A particle in a polyomino of 19 squares

· · · · · A B C
· D E F G H I ·
· J K L M N O P
Q R · · · · · ·
S · · · · · · ·

A to S are unit squares. Bound the lowest eigenvalue λ of the continuum −∇² in the lettered region, with ψ = 0 on its walls. Is the five-point finite-difference eigenvalue a bound here?

Bounds are rounded outwards (lower ones down, upper ones up). Gaps and percentages come from the printed bounds.

Enlarging the region lowers λ, so the enclosing 8×5 box gives λ ≥ π²(1/64 + 1/25) ≥ 0.5489. Rounding it into a disc of the same area 19 also lowers it (Faber–Krahn), so λ ≥ 2.4048²π/19 ≥ 0.9562. Along a wall-to-wall chord of length ℓ, the kinetic energy is at least π²/ℓ² per unit probability. Summed over the axis-parallel chords through a point, 1/ℓ² is 1/49 + 1/9 = 58/441 in J, N and O; 1/36 + 1/9 = 5/36 in D, H and I; 1/9 + 1/9 = 2/9 in A and B; 1/49 + 1/4 = 53/196 in K, L and M; 1/36 + 1/4 = 5/18 in E, F and G; 1/9 + 1/4 = 13/36 in R; and no less in C, P, Q and S. So λ ≥ 58π²/441 ≥ 1.298.

The inscribed 6×2 rectangle DEFGHIJKLMNO gives λ ≤ 5π²/18 ≤ 2.742. A better trial state mixes the normalized ground states of two rectangles, each extended by zero: u₁ on DEFGHIJKLMNO (6×2, level 2.742) and u₂ on ABHINO (2×3, level 3.565). Where they overlap, (∫uᵢuⱼ, ∫∇uᵢ·∇uⱼ) is (0.290, 0.398) for u₁u₂. These are rounded to the safe side, and ψ = 5u₁ + 2u₂ has ∫ψ² ≥ 34.8 and ∫|∇ψ|² ≤ 90.77, so λ ≤ 2.609.

Hersch's method gives each shared edge its own number p, and adds p∫ψ² over that edge to the energy on one side and −p∫ψ² on the other, which changes nothing in total. Each square then separates into intervals with these Robin coefficients at their ends (∞ at walls), and λ is at least the lowest square's level. The table gives each interval's two coefficients and its ground state, with rounded constants and coordinates measured within the square, and adds up the exact levels, each rounded down.

square | x ends: ground state | y ends: ground state | level ≥
A | (∞, 0.39): sin(1.79x) | (−1.28, ∞): sinh(0.943(1−y)) | 3.189 − 0.889 = 2.300
B | (−0.39, 2.77): sin(0.842(1−x) + 0.30) | (−0.41, ∞): sin(1.26(1−y)) | 0.708 + 1.575 = 2.283
C | (−2.77, ∞): sinh(2.75(1−x)) | (∞, ∞): sin(πy) | −7.548 + 9.869 = 2.321
D | (∞, −1): x | (−0.08, ∞): sin(1.52(1−y)) | 2.304
E | (1, −0.54): sinh(0.263x + 0.27) | (−0.05, ∞): sin(1.54(1−y)) | −0.070 + 2.366 = 2.296
F | (0.54, −0.44): sinh(0.365x + 0.82) | (−0.02, ∞): sin(1.56(1−y)) | −0.134 + 2.427 = 2.293
G | (0.44, −0.66): cosh(0.741x + 0.68) | (0.19, ∞): sin(1.68(1−y)) | −0.550 + 2.833 = 2.283
H | (0.66, 0.39): cos(0.975x − 0.59) | (0.38, 1.28): cos(1.15y − 0.32) | 0.951 + 1.333 = 2.284
I | (−0.39, ∞): sin(1.27(1−x)) | (0.29, 0.41): cos(0.811y − 0.34) | 1.622 + 0.658 = 2.280
J | (∞, −0.61): sin(1.04x) | (1.82, 0.08): sin(1.10y + 0.54) | 1.082 + 1.209 = 2.291
K | (0.61, −0.55): sinh(0.520x + 1.3) | (∞, 0.05): sin(1.60y) | −0.271 + 2.566 = 2.295
L | (0.55, −0.5): sinh(0.470x + 1.3) | (∞, 0.02): sin(1.58y) | −0.222 + 2.507 = 2.285
M | (0.5, −0.17): cos(0.469x − 0.82) | (∞, −0.19): sin(1.44y) | 0.220 + 2.072 = 2.292
N | (0.17, 0.53): cos(0.797x − 0.21) | (∞, −0.38): sin(1.28y) | 0.635 + 1.645 = 2.280
O | (−0.53, 2.77): sin(0.661(1−x) + 0.23) | (∞, −0.29): sin(1.36y) | 0.436 + 1.851 = 2.287
P | (−2.77, ∞): sinh(2.75(1−x)) | (∞, ∞): sin(πy) | −7.548 + 9.869 = 2.321
Q | (∞, −1.98): sinh(1.89x) | (2.77, ∞): sin(2.42(1−y)) | −3.580 + 5.870 = 2.290
R | (1.98, ∞): sin(2.28(1−x)) | (∞, −1.82): sinh(1.70y) | 5.220 − 2.901 = 2.319
S | (∞, ∞): sin(πx) | (∞, −2.77): sinh(2.75y) | 9.869 − 7.548 = 2.321

Hence λ ≥ 2.280, set by I and N. Subdividing tightens this. Each row below uses the optimal p on its grid for the lower bound, and Rayleigh–Ritz with piecewise biquadratic functions for the upper one. Graded parts grow as 1:3:5:… from both ends.

parts per side | numbers p | functions | lower | upper | gap/upper | time
1 | 24 | 49 | 2.286 | 2.440 | 6.3% | 10 ms
2 equal | 124 | 249 | 2.342 | 2.417 | 3.1% | 30 ms
4 equal | 552 | 1105 | 2.377 | 2.411 | 1.4% | 60 ms
8 equal | 2320 | 4641 | 2.393 | 2.409 | 0.66% | 0.2 s
8 graded | 2320 | 4641 | 2.3995 | 2.4073 | 0.32% | 0.3 s
16 graded | 9504 | 19009 | 2.4048 | 2.4070 | 0.091% | 1.5 s

The certificate's 2.280 closes 89% of the gap between the chords' 1.298 and the upper bound 2.4070.

On a box, the five-point Laplacian always underestimates λ. On this region it gives, in floating point:

spacing | inner points | eigenvalue | verdict
1/2 | 49 | 2.4023 | too low
1/3 | 130 | 2.4207 | too high
1/4 | 249 | 2.4222 | too high
1/6 | 601 | 2.4194 | too high
1/8 | 1105 | 2.4168 | too high
1/12 | 2569 | 2.4135 | too high
1/16 | 4641 | 2.4118 | too high
1/24 | 10609 | 2.4100 | too high

It errs on both sides, so it is no bound of either kind.